A ferromagnet with one antiferromagnetic bond on a graph of seven sites and nine bonds

For spins ½, Dᵢⱼ = 1/4 − Sᵢ·Sⱼ projects a pair on its singlet. Up to which K is the polarized state, of energy 0, a ground state?
  (a) H = D₁₂ + 4D₁₃ + D₂₄ + D₂₅ + 4D₃₆ + 4D₄₆ + 4D₅₇ + 4D₆₇ − K·D₃₇
  (b) H = D₁₂ + D₁₃ + D₂₄ + D₂₅ + 3D₃₇ + D₄₆ + D₅₇ + 3D₆₇ − K·D₃₆
  (c) H = D₁₂ + 3D₁₃ + D₂₄ + D₂₅ + 3D₃₆ + 3D₄₆ + 3D₅₇ + 3D₆₇ − K·D₃₇
  (d) H = D₁₂ + 2D₁₃ + D₂₅ + D₃₆ + D₃₇ + 2D₄₆ + 2D₅₇ + D₆₇ − K·D₂₄

Bounds are rounded outwards (lower ones down, upper ones up).

(a) By the octopus inequality of Caputo, Liggett and Richthammer, a star of positive couplings obeys Σᵢ JᵢDₖᵢ ≥ Σ JᵢJⱼDᵢⱼ/ΣJ, summed over the pairs of its ends, just as a star of conductances equals a mesh. Remove sites 1, 4, 5, 2 and 6 in turn:
  D₁₂ + 4D₁₃ ≥ (4/5)D₂₃
  D₂₄ + 4D₄₆ ≥ (4/5)D₂₆
  D₂₅ + 4D₅₇ ≥ (4/5)D₂₇
  (4/5)D₂₃ + (4/5)D₂₆ + (4/5)D₂₇ ≥ (4/15)D₃₆ + (4/15)D₃₇ + (4/15)D₆₇, making (64/15)D₃₆ and (64/15)D₆₇
  (64/15)D₃₆ + (64/15)D₆₇ ≥ (32/15)D₃₇, making (12/5)D₃₇
So H ≥ (12/5 − K)D₃₇, whatever the number of flipped spins.

One flipped spin with amplitudes cᵢ has 2⟨ψ|Dᵢⱼ|ψ⟩ = (cᵢ − cⱼ)². Take the network's voltages, in reverse order: c₃ = 10, c₇ = 0,
  c₆ = (c₃ + c₇)/2 = 5
  c₂ = (c₃ + c₆ + c₇)/3 = 5
  c₅ = (c₂ + 4c₇)/5 = 1
  c₄ = (c₂ + 4c₆)/5 = 5
  c₁ = (c₂ + 4c₃)/5 = 9
Then 2⟨ψ|H|ψ⟩ = 4² + 4·1² + 4² + 4·5² + 4·1² + 4·5² − 10²K = 240 − 100K. The threshold is exactly K = 12/5 = 2.4.

Subtracting the mean of c leaves this unchanged, and makes the squared norm 257 − 35²/7 = 82. At K = 3, then, the ground-state energy is at least 12/5 − 3 = −3/5 = −0.6 and at most (240 − 300)/(2·82) = −15/41 ≤ −0.3658. Numerically (uncertified) it is −0.386.

(b) Remove sites 1, 4, 5, 2 and 7 in turn:
  D₁₂ + D₁₃ ≥ (1/2)D₂₃
  D₂₄ + D₄₆ ≥ (1/2)D₂₆
  D₂₅ + D₅₇ ≥ (1/2)D₂₇
  (1/2)D₂₃ + (1/2)D₂₆ + (1/2)D₂₇ ≥ (1/6)D₃₆ + (1/6)D₃₇ + (1/6)D₆₇, making (19/6)D₃₇ and (19/6)D₆₇
  (19/6)D₃₇ + (19/6)D₆₇ ≥ (19/12)D₃₆, making (7/4)D₃₆
So H ≥ (7/4 − K)D₃₆.

The voltages are c₃ = 4, c₆ = 0,
  c₇ = (c₃ + c₆)/2 = 2
  c₂ = (c₃ + c₆ + c₇)/3 = 2
  c₅ = (c₂ + c₇)/2 = 2
  c₄ = (c₂ + c₆)/2 = 1
  c₁ = (c₂ + c₃)/2 = 3
Then 2⟨ψ|H|ψ⟩ = 1² + 1² + 1² + 3·2² + 1² + 3·2² − 4²K = 28 − 16K. The threshold is exactly K = 7/4 = 1.75.

The squared norm becomes 38 − 14²/7 = 10. At K = 2, then, the ground-state energy is at least 7/4 − 2 = −1/4 = −0.25 and at most (28 − 32)/(2·10) = −1/5 = −0.2. Numerically it is −0.207.

(c) Remove sites 1, 4, 5, 2 and 6 in turn:
  D₁₂ + 3D₁₃ ≥ (3/4)D₂₃
  D₂₄ + 3D₄₆ ≥ (3/4)D₂₆
  D₂₅ + 3D₅₇ ≥ (3/4)D₂₇
  (3/4)D₂₃ + (3/4)D₂₆ + (3/4)D₂₇ ≥ (1/4)D₃₆ + (1/4)D₃₇ + (1/4)D₆₇, making (13/4)D₃₆ and (13/4)D₆₇
  (13/4)D₃₆ + (13/4)D₆₇ ≥ (13/8)D₃₇, making (15/8)D₃₇
So H ≥ (15/8 − K)D₃₇.

The voltages are c₃ = 8, c₇ = 0,
  c₆ = (c₃ + c₇)/2 = 4
  c₂ = (c₃ + c₆ + c₇)/3 = 4
  c₅ = (c₂ + 3c₇)/4 = 1
  c₄ = (c₂ + 3c₆)/4 = 4
  c₁ = (c₂ + 3c₃)/4 = 7
Then 2⟨ψ|H|ψ⟩ = 3² + 3·1² + 3² + 3·4² + 3·1² + 3·4² − 8²K = 120 − 64K. The threshold is exactly K = 15/8 = 1.875.

The squared norm becomes 162 − 28²/7 = 50. At K = 2, then, the ground-state energy is at least 15/8 − 2 = −1/8 = −0.125 and at most (120 − 128)/(2·50) = −0.08. Numerically it is −0.081.

(d) Remove sites 1, 5, 3, 7 and 6 in turn:
  D₁₂ + 2D₁₃ ≥ (2/3)D₂₃
  D₂₅ + 2D₅₇ ≥ (2/3)D₂₇
  (2/3)D₂₃ + D₃₆ + D₃₇ ≥ (1/4)D₂₆ + (1/4)D₂₇ + (3/8)D₆₇, making (11/12)D₂₇ and (11/8)D₆₇
  (11/12)D₂₇ + (11/8)D₆₇ ≥ (11/20)D₂₆, making (4/5)D₂₆
  (4/5)D₂₆ + 2D₄₆ ≥ (4/7)D₂₄
So H ≥ (4/7 − K)D₂₄.

The voltages are c₂ = 7, c₄ = 0,
  c₆ = (5c₄ + 2c₂)/7 = 2
  c₇ = (3c₆ + 2c₂)/5 = 4
  c₃ = (3c₆ + 3c₇ + 2c₂)/8 = 4
  c₅ = (c₂ + 2c₇)/3 = 5
  c₁ = (c₂ + 2c₃)/3 = 5
Then 2⟨ψ|H|ψ⟩ = 2² + 2·1² + 2² + 2² + 2·2² + 2·1² + 2² − 7²K = 28 − 49K. The threshold is exactly K = 4/7 ≈ 0.5714.

The squared norm becomes 135 − 27²/7 = 216/7. At K = 1, then, the ground-state energy is at least 4/7 − 1 = −3/7 ≥ −0.4286 and at most (28 − 49)/(2·(216/7)) = −49/144 ≤ −0.3402. Numerically it is −0.354.